A Delsarte–Yudin test of the axes through an extended cyclic code of length 22 and dimension 6 over GF(2) as a ground state of 1/r² on ℝP²¹

N = 32 undirected axes in ℝ²² act as classical particles. Two at an angle θ have the distance r = sin θ. The energy E sums 1/r² over all 496 pairs, and E₀ is its minimum. The candidate is the axes through the sequences of length 21 over GF(2) that obey the linear recurrence with characteristic polynomial z⁶ + z⁵ + z² + 1, each followed by its sum, with each symbol replaced by ±1 and the whole vector normalized.

Bounds are rounded outwards (lower ones down, upper ones up). Unlike other decimals, differences from a bound (also as percentages) use its printed value.

Words that differ in w places have the inner product 1 − (1/11)w. The code is linear, and listing it gives each word's partners as 3 at w = 8, 28 at w = 10, 28 at w = 12, 3 at w = 14, 1 at w = 22. Opposite points share an axis, so the counts at ± each inner product are added and halved.

With t = cos²θ, a pair has f(t) = 1/(1 − t). The zonal polynomials of ℝP²¹ are P₁ = (22t − 1)/21, P₂ = (208t² − 48t + 1)/161, P₃ = (1456t³ − 728t² + 78t − 1)/805, … Decimals are calculated from unrounded values, and then rounded.
t | partners n | f | P₁ | P₂ | P₃
1/121 | 28 | 121/120 | −3/77 | 9041/2357201 | −0.00050220
9/121 | 3 | 121/112 | 1/33 | −2969/336743 | 0.0017058
So E/N = ½ Σ n f = 52877/3360. The candidate's structure factors S_k = 1 + Σ n P_k are S₁ = 0, S₂ = 364000/336743, S₃ = 0.99106, so it's a 1-design. Any configuration's S_k are sums of squares, and for h = Σ c_k P_k,
2E/N = 32c₀ − h(1) + Σ n (f − h) + Σ_(k≥1) c_k S_k.
A bound needs h ≤ f and c₁, c₂, … ≥ 0.

Interpolating f at its own 1/121, 1/121, 9/121, 9/121 gives Newton coefficients 121/120, 14641/14400, 1.0984381, 1.1867055, and h = 1.0523844 + 1.2428792 P₁ + 1.2260061 P₂ + 0.6561112 P₃. It proves E₀/N ≥ 14.7494, and misses the candidate by (c₂S₂ + c₃S₃)/2 ≈ 0.988.

With S₁ = 0 the 31 partners have the mean t = 5/341, so Jensen's inequality suggests a tangent nearby. At t = 1/68, f = 68/67 and f′ = 4624/4489, so the tangent is h = 51680/49379 + (48552/49379) P₁. The slack f − h = (4624/4489)(t − 1/68)²/(1 − t) is nonnegative on [0, 1). Hence E₀/N ≥ (32c₀ − h(1))/2 = (32 × 51680/49379 − 136/67)/2, and
15.73065 ≤ E₀/N ≤ 15.73721.

These bounds differ by 0.00656, which is 1.1% of the 0.579 saved over random positions. Of the slack, 9.2% comes from t = 1/121 and 90.8% from t = 9/121. The candidate is not a ground state: numerical descent reaches a verified E/N ≤ 15.73117, which is below the candidate's E/N by 0.00603, or 92% of the gap. So 15.73065 ≤ E₀/N ≤ 15.73117.